A moment hierarchy for spins 1/2 on a polyhedron of 5 quadrilaterals, 4 pentagons and 4 hexagons

All 21 sites have spin s = 1/2. H = Σ J Sᵢ·Sⱼ over 32 bonds:
J = 1 on the path 1–2–…–21, 1–4, 1–20, 2–13, 3–10, 5–9, 5–19, 6–17, 7–16, 8–11, 12–15, 14–21, 18–21
It has 2,097,152 states and 8 site symmetries. Enclose its ground-state energy E₀.

Bounds are rounded outwards (lower ones down, upper ones up). Gaps and percentages come from the printed bounds.

Luttinger–Tisza. As a matrix, J + diag(μ) ⪰ 0 for μ = 2.85 on {1,3,7,8,10,17,18,20}, 3 on {2,11…16,21}, 2.4 on {4,6,9,19} and 2.29 on {5}. Then H + ½Σ μSᵢ² is a sum of squares, and E₀ ≥ −½Σ μ s(s+1) = −½(8×2.85×0.75 + 8×3×0.75 + 4×2.4×0.75 + 2.29×0.75) ≥ −22.009. With s² instead, unentangled states have ⟨H⟩ ≥ −7.337.

Or split H into solvable pieces and their symmetry images, and add up the minima. S(A) sums the spins on the sites A:
  0.5 S₅·S(4,6,9,19) ≥ −0.5×(1/2)×(2 + 1) = −0.75
  0.5 S₁·S(2,4,20) ≥ −0.5×(1/2)×(3/2 + 1) = −0.625 [8 images]
  0.5 S₂·S(1,3,13) ≥ −0.5×(1/2)×(3/2 + 1) = −0.625; likewise S₁₁·S(8,10,12), S₁₆·S(7,15,17) and S₂₁·S(14,18,20)
  0.5 S₄·S(1,3,5) ≥ −0.5×(1/2)×(3/2 + 1) = −0.625; likewise S₆·S(5,7,17), S₉·S(5,8,10) and S₁₉·S(5,18,20)
  0.5 S₁₂·S(11,13,15) ≥ −0.5×(1/2)×(3/2 + 1) = −0.625; likewise S₁₃·S(2,12,14), S₁₄·S(13,15,21) and S₁₅·S(12,14,16)
Pairs in several pieces get their full J: 2×0.5 = 1 on 1–2, 1–4, 1–20, 2–13, 4–5, 12–13 (and pairs equivalent by symmetry). So E₀ ≥ −0.75 − 8×0.625 − 4×0.625 − 4×0.625 − 4×0.625 = −13.25. Luttinger–Tisza's optimum would make 0.5 S₂·S(1,3,13) ≈ −1.12, below its minimum.

Singlets on 1–20, 2–3, 5–19, 6–17, 7–16, 8–11, 9–10, 12–15, 13–14, 18–21 give E₀ ≤ −10×0.75 = −7.5.

Matrix-product states of spin 1/2 keeping 10, 30, 100 and 300 multiplets (6 s) certify E₀ ≤ −11.155, −11.307, −11.327 and −11.327. From below, minimize ⟨H⟩ over moments that obey ⟨O†O⟩ ≥ 0 for O in a growing span of operators, and two commutator conditions that any ground state meets. Quadratics are Sᵢ·Sⱼ, Sᵢ×Sⱼ and the symmetric traceless tensors SᵢᵃSⱼᵇ. Gaps are relative to the best trial energy, −11.327:
  the identity and the 21 spins, which is Luttinger–Tisza with the best μ (37 moments, <0.1 s): E₀ ≥ −21.953, gap 94%
  + quadratics on the 32 bonds (224 moments, 0.2 s): E₀ ≥ −12.315, gap 8.7%
  + quadratics on 88 pairs within distance 2 (1155 moments, 2 s): E₀ ≥ −12.076, gap 6.6%
  + ⟨[H, Sᵢ·Sⱼ×Sₖ]⟩ = 0 on connected sites (1155 moments, 2 s): E₀ ≥ −12.060, gap 6.5%
  + ⟨[O†, [H, O]]⟩ ≥ 0 on bonds (1155 moments, 2 s): E₀ ≥ −11.938, gap 5.4%
  + Sᵢ(Sⱼ·Sₖ) and Sᵢ·Sⱼ×Sₖ on connected sites (4178 moments, 29 s): E₀ ≥ −11.569, gap 2.1%
So −0.5510 ≤ E₀/21 ≤ −0.5393. Entanglement gains at least −7.337 + 11.327 = 3.99, and the enclosure's width, 0.242, is 6.1% of that.

The quadratics gain 9.877 in reaching −12.076. That bound falls to −12.167 (under 1% of the gain lost) without Sᵢ·Sⱼ, falls to −12.442 (4% of the gain lost) without Sᵢ×Sⱼ and falls to −12.085 (under 1% of the gain lost) without the tensors.

Uncertified mean ⟨Sᵢ·Sⱼ⟩ in the last relaxation (trial state in brackets), for 56 of the 210 pairs:
  distance 1: −0.410 (−0.416) on 8 pairs like 1–2, −0.400 (−0.435) on 8 pairs like 1–4, −0.297 (−0.221) on 4 pairs like 1–20, −0.328 (−0.300) on 4 pairs like 2–13, −0.240 (−0.198) on 4 pairs like 4–5, −0.406 (−0.409) on 4 pairs like 12–13
  distance 2: 0.228 (0.231) on 4 pairs like 1–3
  distance 3: −0.123 (−0.088) on 8 pairs like 1–6
  distance 4: 0.120 (0.085) on 4 pairs like 1–7
  distance 5: −0.127 (−0.087) on 8 pairs like 1–16
The pieces' gap of 17% arises as the trial state's unrounded correlations give 0.5 S₅·S(4,6,9,19) ≈ −0.40 against −0.75, 0.5 S₁·S(2,4,20) ≈ −0.54 against −0.625, 0.5 S₂·S(1,3,13) ≈ −0.57 against −0.625, 0.5 S₄·S(1,3,5) ≈ −0.53 against −0.625 and 0.5 S₁₂·S(11,13,15) ≈ −0.56 against −0.625.

With ⟨H⟩ at most the trial energy, quadratics and commutators certify that in any ground state ⟨Sᵢ·Sⱼ⟩, averaged over the 4 pairs like 4–5, is in [−0.358, −0.049], out of [−0.75, 0.25]. Likewise S(S+1) ≤ 6.9, so the total spin is at most 3/2.